Classical Heisenberg spins on the diamond lattice, with J₁, J₄ and J₅

The infinite diamond lattice has sites (0,0,0), (1,1,1), repeated with periods (2,2,0), (2,0,2) and (0,2,2), with metric R² = x² + y² + z². Each site has a classical unit vector S in three dimensions, and H = Σ J Sᵢ·Sⱼ, counting each pair once, with couplings labelled by symmetry class.

class | R² | example | pairs per site
1 | 3 | (0,0,0) to (1,1,1) | 2
4 | 16 | (0,0,0) to (4,0,0) | 3
5 | 19 | (0,0,0) to (3,3,1) | 6

Bound the ground-state energy per site, E₀, for (J₁, J₄, J₅) = (12, −7, −6), (−5, −1, 1), (5, 1, −1) and (20, 5, 7).

Decimal bounds are rounded outwards (lower ones down, upper ones up). The field that saturates the spins is rounded up, and gaps come from the printed bounds.

The Luttinger–Tisza method relaxes |S| = 1 on every site to ⟨|S|²⟩ = 1 on average. The energy is then a quadratic form in Fourier modes, so E₀ ≥ min λ(k), where λ is the lowest eigenvalue of Λ = ½ Σ J e^(ik·r), summed over the separations r from one sublattice to another. Here k·r = ux + vy + wz, and the sublattices are those of (0,0,0) and (1,1,1). The nonzero upper entries are
Λ₁₁ = Λ₂₂ = J₄(cos 4u + cos 4v + cos 4w)
Λ₁₂ = 2J₁(cos u cos v cos w − i sin u sin v sin w) + 2J₅(cos 3u cos 3v cos w − i sin 3u sin 3v sin w + cos 3u cos v cos 3w − i sin 3u sin v sin 3w + cos u cos 3v cos 3w − i sin u sin 3v sin 3w)

Symmetric points of the zone, with some exact eigenvalues, are:
k₁ = (0°, 0°, 0°): 3J₄ − 2J₁ − 6J₅, 2J₁ + 3J₄ + 6J₅
k₂ = (90°, 0°, 0°): 3J₄ (×2)
k₃ = (90°, 45°, 0°): J₄ (×2)
k₄ = (45°, 45°, 45°): −J₁ − 3J₄ − 3J₅, J₁ − 3J₄ + 3J₅

For (12, −7, −6), in terms of each class's mean C = ⟨Sᵢ·Sⱼ⟩, the energy per site is E = 24C₁ − 21C₄ − 36C₅ ≥ −81. A squared sum of the spins a, b, c, … of a cluster is never negative, and averaging it over the cluster's symmetry images constrains these means. Brackets give the classes of its pairs. Elaborate squares can do better than simple ones, but are listed only where they match the best bound from λ.
On the 5-site cluster a (1,−1,−1), b (0,0,0), c (−2,2,0), d (−2,0,2), e (0,2,2) [ab in class 1; bc, bd, be, cd, ce, de in a further class 2, with R² = 8; ac, ad, ae in 5], ⟨|2a + b − c − d − e|²⟩ = 8 + 4C₁ − 12C₅, so L₁ = 2 + C₁ − 3C₅ ≥ 0. So E + 57 = 12L₁ + 12(1 + C₁) + 21(1 − C₄) ≥ 0.
In floating point, λ = −33, −21, −7, 15 at the symmetric points. The least found is −41.0478, at k = (64.4°, 0°, 0°). A grid of N steps along each reciprocal period misses at most B(2π/N)²/8, where B sums bounds on Λ's second derivatives in those phases. With B = 819/4, the grids N = 8, 64, 8192 (refined only where needed, in interval arithmetic) have the least λ = −40.7653, −41.0458, −41.0478, and so prove E₀ ≥ −56.6, −41.30, −41.0479, in 0.6 s.
Coplanar spins at azimuth k·r + φ on the site at r (one φ for each sublattice), with k = (64.4°, 0°, 0°), φ = (0°, 180°), all at polar angle 90° (as whenever none is given), have C = (−0.43209, 0.59509, 0.50502) and E ≤ −41.0477. So −41.0479 ≤ E₀ ≤ −41.0477. Relative to the size of the upper bound, the gaps were 97% (bonds), 39% (squares) and 0.00049% (Luttinger–Tisza, all from the grid and rounding). The lower bound used only ⟨|S|²⟩ = 1, so it holds for every mode. The uniform mode has eigenvalue −33, so at magnetization M, E ≥ −41.0479 + 8.0479M², and a field h ≥ 16.10, which adds −hM, saturates the spins.

For (−5, −1, 1), E = −10C₁ − 3C₄ + 6C₅ ≥ −19.
On the sites of L₁, ⟨|2a − b + c + d + e|²⟩ = 8 − 4C₁ + 12C₅, so L₂ = 2 − C₁ + 3C₅ ≥ 0. So E + 15 = 2L₂ + 8(1 − C₁) + 3(1 − C₄) ≥ 0.
Here λ = −7, −3, −1, 1 at the symmetric points. The least found is −9.7008, at k = (53.1°, 0°, 0°). With B = 36, the grids N = 8, 64, 8192 have the least λ = −9.4853, −9.7003, −9.7008, and so prove E₀ ≥ −12.3, −9.744, −9.7009, in 0.4 s.
Coplanar spins with k = (53.1°, 0°, 0°), φ = (0°, 0°) have C = (0.60042, 0.38522, −0.42349) and E ≤ −9.7008. So −9.7009 ≤ E₀ ≤ −9.7008. The gaps were 96% (bonds), 55% (squares) and 0.0010% (Luttinger–Tisza, all from the grid and rounding).

For (5, 1, −1), E = 10C₁ + 3C₄ − 6C₅ ≥ −19.
On the 6-site cluster a (2,0,−2), b (1,3,−1), c (0,0,0), d (4,0,0), e (2,2,0), f (1,1,1) [be, cf, ef in 1; ac, ad, ae, bf, ce, de in 2; ab, af, bc, df in a further class 3, with R² = 11; cd in 4; bd in 5], ⟨|b + c + d + e + f − a|²⟩ = 6 + 6C₁ + 2C₄ + 2C₅, so L₃ = 3 + 3C₁ + C₄ + C₅ ≥ 0. So E + 67/5 = (14/5)L₁ + (12/5)L₃ + (3/5)(1 + C₄) ≥ 0.
Here λ = −1, 3, 1, −5 at the symmetric points. The least found is −8.2291, at k = (29.7°, 29.7°, 29.7°). With B = 36, the grids N = 8, 64, 8192 have the least λ = −8.0190, −8.2287, −8.2291, and so prove E₀ ≥ −10.8, −8.273, −8.2292, in 2 s.
Coplanar spins with k = (29.7°, 29.7°, 29.7°), φ = (0°, 165°) have C = (−0.60159, −0.48175, 0.12800) and E ≤ −8.2291. So −8.2292 ≤ E₀ ≤ −8.2291. The gaps were 131% (bonds), 63% (squares) and 0.0012% (Luttinger–Tisza, all from the grid and rounding).

For (20, 5, 7), E = 40C₁ + 15C₄ + 42C₅ ≥ −97. Better, E + 67 = 5L₂ + 15L₃ + 12(1 + C₅) ≥ 0.
Here λ = −67, 15, 5, −56 at the symmetric points. The least found is −67, at k₁.
Collinear spins with k = (0°, 0°, 0°), φ = (0°, 180°) have C = (−1, 1, −1) and E = −67. So E₀ = −67. The gaps were 45% (bonds) and 0 (squares).